Boundary terms in a cluster bound for the t–J model on a chain with four-rings, hexagons and five sites per cell at n = 1/2

Spin-½ electrons move on an infinite one-dimensional lattice with sites A, B, C, D and E in each cell, and the operators c are projected so that no site is doubly occupied. Each cell's bonds, with the far end's cell offset in brackets, are of four types:
  α: A–B, B–C
  β: A–D, C–D
  γ: D–E
  δ: A–C(1), C–A(1)
Coordination numbers are 4 for A and C, 2 for B, 3 for D, and 1 for E.

  H = Σ_bonds [−t T_ij + J(S_i·S_j − (1/4) n_i n_j)],

with T_ij = Σ_σ (c†_iσ c_jσ + h.c.), n_i = n_i↑ + n_i↓ and S_i the spin at i. Here t = 1 and J = 2. There are n = 1/2 electrons per site, or 5/2 per cell, and e is the ground-state energy per site.

Take the cluster A0 B0 C0 D0 E0 A1, with sites numbered 1 to 6 in that order. Sites are named by position, so B1 is site B of cell 1. Which equalities between the means of equivalent operators raise its lower bound on e most, starting from equal weights?

Bounds are rounded outwards (lower ones down, upper ones up). Gaps and percentages come from the printed numbers.

Averaging a ground state over the lattice's symmetries keeps its energy and gives equivalent terms equal means. The equivalent sites are A ~ C. So if a cluster operator h has the same total coefficient, for each type of term, as one cell of H − μ Σ n_i, then 5e − 2.5μ = ⟨h⟩, which is at least the lowest level λ of h over all sectors of particle number and Sᶻ. Each bound has its own best μ, and a cluster's means refer to a mixture of the lowest states of h with the right density. The cluster has the bonds α 12 23, β 14 34, γ 45, δ 36. Equal weights give
  h = −(T_12 + T_14 + T_23 + T_34 + T_45) − 2 T_36 + 2(S_1·S_2 + S_1·S_4 + S_2·S_3 + S_3·S_4 + S_4·S_5) − 0.5(n_1 n_2 + n_1 n_4 + n_2 n_3 + n_3 n_4 + n_4 n_5) + 4 S_3·S_6 − n_3 n_6 − μ[(2/3)(n_1 + n_3 + n_6) + (n_2 + n_4 + n_5)],
and e ≥ −1.3830 at μ ≈ −1.75. The largest sector has 90 states. Some of the means that should agree are (uncertified)
  T_12 0.565, T_23 0.390;
  n_1 n_2 0.084, n_2 n_3 0.194;
  T_14 0.588, T_34 0.247;
  S_1·S_4 −0.167, S_3·S_4 −0.078;
  n_1 n_4 0.240, n_3 n_4 0.436;
  n_1 0.584, n_3 0.891, n_6 0.937.

Upper bounds come from trial states. Uncorrelated sites, filled at random, have energy −0.175. A Fermi sea with one fixed spin direction on each site in a quadrupled cell (hardly any net spin, densities that differ by up to 0.69 on equivalent sites) gives e ≤ −0.8367. Matrix-product states of bond dimension 16, 40 and 100 give e ≤ −1.0914, −1.1061 and −1.1090. Large domains of trial states with densities 2/5 and 4/5 give e ≤ −1.1172. A gap is the distance from a lower bound to −1.1172, relative to the energy −0.175 + 1.1172 = 0.9422 gained over the uncorrelated sites.

If operators F and G are equivalent in the lattice, a multiple of F − G may be added to h, and the best one forces ⟨F⟩ = ⟨G⟩. We write S_ij = ½ c†_i σ c_j + h.c. (σ being the Pauli matrices). For the five types of operator whose means disagree most, among simple ones on up to three orbitals, imposing just the most violated relation gives
  n_3 T_14 − n_1 T_34, with mean 0.365: e ≥ −1.3719;
  T_15 − T_35, with mean 0.361: e ≥ −1.3736;
  n_6 − n_1, with mean 0.353: e ≥ −1.3672;
  T_14 − T_34, with mean 0.341: e ≥ −1.3801;
  n_3 T_15 − n_1 T_35, with mean 0.328: e ≥ −1.3707.
Each step below makes such trials and keeps the best, reoptimizing all coefficients. An arrow is a translation, and ~ another symmetry.
step | F | G | their sites | ⟨F⟩, ⟨G⟩ before | both after | lower bound | its rise as a share of the starting gap
1 | n_6 | n_1 | A1 → A0 | 0.937, 0.584 | 0.679 | −1.3672 | 5.9%
2 | S_3·S_4 | S_1·S_4 | C0 D0 ~ A0 D0 | −0.116, −0.333 | −0.165 | −1.3485 | 7.0%
3 | n_3 T_24 | n_1 T_24 | C0 B0 D0 ~ A0 B0 D0 | 0.213, 0.094 | 0.216 | −1.3407 | 2.9%
4 | S_2·S_3 | S_1·S_2 | B0 C0 ~ A0 B0 | −0.064, −0.156 | −0.079 | −1.3338 | 2.6%
5 | n_3 T_15 | n_1 T_35 | C0 A0 E0 ~ A0 C0 E0 | 0.271, 0.088 | 0.143 | −1.3307 | 1.2%
6 | S_4·S_23 | S_4·S_12 | D0 B0 C0 ~ D0 A0 B0 | −0.114, −0.166 | −0.125 | −1.3282 | 0.9%
7 | n_3 n_4 | n_1 n_4 | C0 D0 ~ A0 D0 | 0.423, 0.366 | 0.377 | −1.3265 | 0.6%
8 | S_3·S_12 | S_1·S_23 | C0 A0 B0 ~ A0 B0 C0 | −0.023, −0.053 | −0.036 | −1.3246 | 0.7%
9 | S_3·S_45 | S_1·S_45 | C0 D0 E0 ~ A0 D0 E0 | −0.100, −0.144 | −0.113 | −1.3235 | 0.4%
10 | T_34 | T_14 | C0 D0 ~ A0 D0 | 0.430, 0.394 | 0.426 | −1.3230 | 0.2%
11 | n_2 S_3·S_4 | n_2 S_1·S_4 | B0 C0 D0 ~ B0 A0 D0 | −0.035, −0.045 | −0.038 | −1.3225 | 0.2%
12 | n_3 S_1·S_4 | n_1 S_3·S_4 | C0 A0 D0 ~ A0 C0 D0 | −0.101, −0.112 | −0.113 | −1.3218 | 0.3%

At step 2 the largest mismatch, 0.232 between T_15 and T_35, would have gained 0.0052, against 0.0187 for the one kept. Steps 3, 5, 6, 8, 9, 11 and 12 bring in operators that h did not contain. Rounded to three decimals, the final certificate, at μ = −1.379, adds to h
  0.198(n_6 − n_1) + 1.191(S_3·S_4 − S_1·S_4) + 0.925(n_3 T_24 − n_1 T_24) + 0.662(S_2·S_3 − S_1·S_2) + 0.099(n_3 T_15 − n_1 T_35) + 0.348(S_4·S_23 − S_4·S_12) + 0.944(n_3 n_4 − n_1 n_4) + 0.619(S_3·S_12 − S_1·S_23) + 0.316(S_3·S_45 − S_1·S_45) + 0.316(T_34 − T_14) + 0.523(n_2 S_3·S_4 − n_2 S_1·S_4) + 0.592(n_3 S_1·S_4 − n_1 S_3·S_4).
With 0, 1, 2, … electrons the lowest levels are about 0.00, −1.52, −2.94, −3.162, −3.162, −3.161, −2.92. The proved minimum gives e ≥ [−3.1620 − 1.379 × 2.5]/5 = −1.3219. A separate certificate, not shown, has less rounded coefficients, and its own minimum over all particle numbers gives −1.3218.

Optimizing the weights of H's terms imposes 8 relations and gives −1.3302. Whole families add to that:
family | more relations | lower bound | share of that gap closed
+ S_k·S_ij | 12 | −1.3213 | 4.2%
+ n_k S_i·S_j | 12 | −1.3220 | 3.8%
+ S_i·S_j | 1 | −1.3256 | 2.2%
+ n_k T_ij | 12 | −1.3260 | 2.0%
+ n_k n_i n_j | 3 | −1.3287 | 0.7%
+ T_ij | 1 | −1.3297 | 0.2%
+ the families on up to two orbitals together | 3 | −1.3256 | 2.2%
+ the families on up to three orbitals together | 42 | −1.3200 | 4.8%
The single families' largest mismatches at the optimized weights are S_3·S_45 −0.094 against S_1·S_45 −0.175; n_1 S_3·S_5 −0.011 against n_3 S_1·S_5 −0.038; S_3·S_5 −0.011 against S_1·S_5 −0.051; n_4 T_15 0.130 against n_4 T_35 0.025; n_3 n_4 n_5 0.017 against n_1 n_4 n_5 0.005; T_15 0.241 against T_35 0.168.
The family n_i n_j, with one relation, gains next to nothing alone and has no row. The last row took 0.7 s from a warm start, and the twelve chosen relations reach 97% of its gain over their starting point.

The gap 0.2028 of the best bound splits among the terms of H by the difference of their uncertified means:
term | coefficient per site | mean in the bound | in the best trial state | part of the gap
T_ij on α bonds | −0.4 | 0.4736 | 0.4296 | 0.018
S_i·S_j on α bonds | 0.8 | −0.0746 | −0.1633 | −0.071
n_i n_j on α bonds | −0.2 | 0.2041 | 0.3376 | −0.027
T_ij on β bonds | −0.4 | 0.4187 | 0.4581 | −0.016
S_i·S_j on β bonds | 0.8 | −0.1512 | −0.1693 | −0.014
n_i n_j on β bonds | −0.2 | 0.3690 | 0.3432 | 0.005
T_ij on δ bonds | −0.4 | 0.3688 | 0.1484 | 0.088
S_i·S_j on δ bonds | 0.8 | −0.3992 | −0.1418 | 0.206
n_i n_j on δ bonds | −0.2 | 0.5912 | 0.5211 | 0.014
Three smaller terms, not listed, make up −0.0002.

Result: −1.3200 ≤ e ≤ −1.1172, a gap of 22%. The lower bound comes from adding the families on up to three orbitals together, by a separate certificate that is not shown. The best single-domain mean-field energy found, −0.8367, is too high by 0.2805 to 0.4833.